Torsional levels of ethyl azide

Let φ be the C–C–N–N dihedral angle of ethyl azide (SMILES CCN=[N+]=[N-]). In cm⁻¹, on 2π-periodic functions,

H = −(d/dφ)F(d/dφ) + V, F = 1.76 + 0.57 cos φ + 0.38 cos 2φ + 0.13 cos 3φ,
V = 219 + 62 cos φ + 75 cos 2φ + 196 cos 3φ + 14 cos 4φ − 6 cos 5φ.

V was fitted to MP2/def2-TZVP energies along a relaxed scan (rms error 2 cm⁻¹), and F to the inverse reduced moment of inertia; the rounded numbers define H. Let E₀ < E₁ < … be the levels whose states are even in φ. Bound the ground level E₀ and the spacings above it, and find what they prove about the shape of ethyl azide. All claims are about this model, not about experiment.

Bounds, including derived ones, the tabulated min U and any figure marked "at least", are rounded outwards (lower ones down, upper ones up). Percentages come from the printed numbers.

Between 0° and 180°, V peaks at 0° (560.0) and 120° (342.5). The well at 64° has V = 0.237 and V″ = 2043.63, so its harmonic quantum is √(2·1.64046·2043.63) = 81.884 and its harmonic ground level 41.179. The well at 180° has V = 56.000 and V″ = 1152.00, so its harmonic quantum is √(2·1.44000·1152.00) = 57.600 and its harmonic ground level 84.800.

For any S(φ), Barta's inequality with exp S gives E₀ ≥ min U, where U = V − (FS′)′ − FS′². A cosine series S makes U a polynomial in cos φ, whose minimum is checked by Sturm's theorem.

S = 6.3 cos φ − 3.9 cos 2φ gives U ≈ 145.1 + 136.9 cos φ + 75.1 cos 2φ + 123.6 cos 3φ + 56.2 cos 4φ − 7.9 cos 5φ + 2.6 cos 6φ + 2.0 cos 7φ, with the minima 20.8 at 64° and 20.7 at 161°.

S = 5.8605 cos φ − 4.2016 cos 2φ − 1.281 cos 3φ gives a U with the minima 39.962 at 57°, 39.967 at 73° and 39.961 at 180°.

S = 4.87953 cos φ − 3.9392 cos 2φ − 1.66922 cos 3φ − 0.1129 cos 4φ + 0.01046 cos 5φ − 0.08481 cos 6φ gives a U with the minima 40.5418 at 51°, 40.5420 at 65°, 40.5422 at 79° and 40.5424 at 180°.

cosines in S | best min U found | distance to the upper bound 40.632433, relative to the zero-point energy 40.4 | time
1 | 0.2 | 100% | 70 ms
2 | 20.7 | 49% | 100 ms
3 | 39.96 | 1.7% | 100 ms
4 | 39.96 | 1.7% | 200 ms
6 | 40.541 | 0.23% | 300 ms
8 | 40.617 | 0.038% | 500 ms
12 | 40.6311 | 0.0033% | 1.4 s

Excited levels need another argument. Keep cos mφ for m ≤ M. Within the omitted waves H ≥ 1.36m², and only the first 5 of them couple back, so a finite matrix bounds every level from below. That floor passes E₁ only from m ≈ √(84.25/1.36) = 7.9. The upper ends are Ritz values, and the results after this table use M = 28.

M | E₀ | E₁ | time
4 | [−48, 83] | [7, 106] | 6 ms
8 | [26, 44] | [35, 86] | 10 ms
12 | [40.05, 40.85] | [84.186, 84.278] | 10 ms
16 | [40.6305, 40.6353] | [84.25087, 84.25121] | 10 ms
20 | [40.63237, 40.63249] | [84.251039, 84.251041] | 20 ms
24 | [40.632432, 40.632434] | [84.251039, 84.251040] | 20 ms
28 | [40.632432, 40.632433] | [84.251039, 84.251040] | 30 ms

In this table Barta's bound with 4 cosines is passed at M = 12. The lowest harmonic level, 41.179, is too high by at least 0.54.

With E₁ in [84.251039, 84.251040], the spacing E₁ − E₀ is 43.618 to 43.619. The same truncation works in the other sector, where the bounds are subtracted before rounding. Among sin mφ, the lowest level is 2.246×10⁻⁷ to 2.286×10⁻⁷ above E₀. E₀ is about 301.9 below the lowest peak, at 120°.

Which levels belong to the well at 180°? A Ritz vector's residual, over the certified distance to the neighbouring levels, bounds the error in any probability (Davis–Kahan), here by 4×10⁻⁵. The weights from 120° to 180°, with its symmetric images, are:

level | energy | weight
E₀ | [40.632432, 40.632433] | ≤ 0.001
E₁ | [84.251039, 84.251040] | ≥ 0.999

So E₁ is the first of these levels to lie mostly in that range, and it is below the well's rim, 342.5. That conformer of ethyl azide is 43.618 to 43.619 cm⁻¹ above the ground level. Against the well at 64°, the minima alone would say 55.76, and the harmonic levels 43.62.

Gaps and ratios use the printed bounds unless stated. Intermediate decimals and uncertified values are each rounded from full precision.